Temple and Schur bounds for Fe₄ as a square with coupled diagonals

All 4 sites are Fe³⁺ (s = 5/2). H = Σ J Sᵢ·Sⱼ over 6 bonds (model values, cm⁻¹):
J = 45 on 3–4
J = 44 on 2–3
J = 40 on 1–2, 1–4
J = 11 on 2–4
J = 10 on 1–3
Bound E(S), the lowest energy of total spin S, and find the ground state's spin.

Bounds are rounded outwards (lower ones down, upper ones up), and the squared elements w and the terms of Schur's sum are rounded up. Errors and differences come from the printed numbers.

With S(…) summing spins, H is H₀ = 10 S₁·S₃ + 11 S₂·S₄ + 40 S(1,3)·S(2,4) plus V = 4 S₂·S₃ + 5 S₃·S₄. If S(1,3) and S(2,4) have spins a and b, H₀ has Kambe's levels ε = −15 a(a+1) − 14.5 b(b+1) + 20 S(S+1) − 183.75. Piece by piece,
  4 S₃·S(2,4) ≥ −4×(5/2)×(5 + 1) = −60
  S₃·S₄ ≥ −(5/2)×(5/2 + 1) = −8.75
Pairs in several pieces get their full J: 4 + 1 = 5 on 3–4. So V ≥ −60 − 8.75 = −68.75.

By Weyl, a sector's nth level is at least its nth ε − 68.75; ρ is this bound for n = 2. Its first Kambe state has ⟨H⟩ = η ≥ E, where each bond of V adds J × projection factors × the dot product of the groups it joins. V's squared elements w to other states follow from 6j symbols, and only nonzero ones are listed. Temple gives E ≥ η − Σw/(ρ − η) if η < ρ. The Schur complement gives E ≥ L if L < ρ and Σ w/(ε − 68.75 − L) ≤ η − L.

S = 0, 6 multiplets: (a, b) = (5, 5) at ε = −1068.75, (4, 4) at −773.75, (3, 3) at −537.75, (2, 2) at −360.75, …
  η = −1068.75 + 4×(1/2)×(1/2)×(−30) + 5×(1/2)×(1/2)×(−30) = −1136.25, and ρ = −842.5.
  To (4, 4) at −773.75: w = (4 − 5)²×275/144 < 1.91
  Temple: E ≥ −1136.25 − 1.91/293.75 ≥ −1136.25651.
  Schur: L = −1136.25651 works, as 1.91/293.75651 ≤ 0.006502 ≤ 0.00651.

S = 1, 15 multiplets: (a, b) = (5, 5) at ε = −1028.75, (5, 4) at −883.75, (4, 5) at −878.75, (4, 4) at −733.75, …
  η = −1028.75 + 4×(1/2)×(1/2)×(−29) + 5×(1/2)×(1/2)×(−29) = −1094, and ρ = −952.5.
  To (5, 4) at −883.75: w = (4 − 5)²×3/8 = 0.375
  To (4, 5) at −878.75: w = (4 + 5)²×3/8 = 30.375
  To (4, 4) at −733.75: w = (4 − 5)²×11/6 < 1.834
  Temple: E ≥ −1094 − 32.584/141.5 ≥ −1094.23028.
  Schur: L = −1094.21597 works, as 0.375/141.71597 + 30.375/146.71597 + 1.834/291.71597 ≤ 0.002647 + 0.207033 + 0.006287 = 0.215967 ≤ 0.21597.

Diagonalization certifies −1136.2560150 ≤ E(0) ≤ −1136.2560149. Errors from that upper end, relative to η − E ≈ −1136.25 + 1136.2560149 = 0.0060149, with Schur and Ritz keeping the lowest Kambe states exactly:
  Weyl: ≥ −1137.5 (20682%)
  Temple: ≥ −1136.25651 (8.2%)
  1 state: ≥ −1136.25651 (8.2%), ≤ −1136.25 (100%)
  2 states: ≥ −1136.2560150 (<0.01%), ≤ −1136.2560147 (<0.01%)
Second-order perturbation theory, −1136.25 − 1.91/295 ≈ −1136.25647, is too low by 7.6% of η − E.

For other spins Weyl gives E(2) ≥ −1017.5 from (5, 5), E(3) ≥ −897.5 from (5, 5), E(4) ≥ −737.5 from (5, 5), and no less for the rest. So S = 0 is lowest, by between −1094.21597 + 1136.2560149 = 42.0400449 and −1094 + 1136.256015 = 42.256015 cm⁻¹.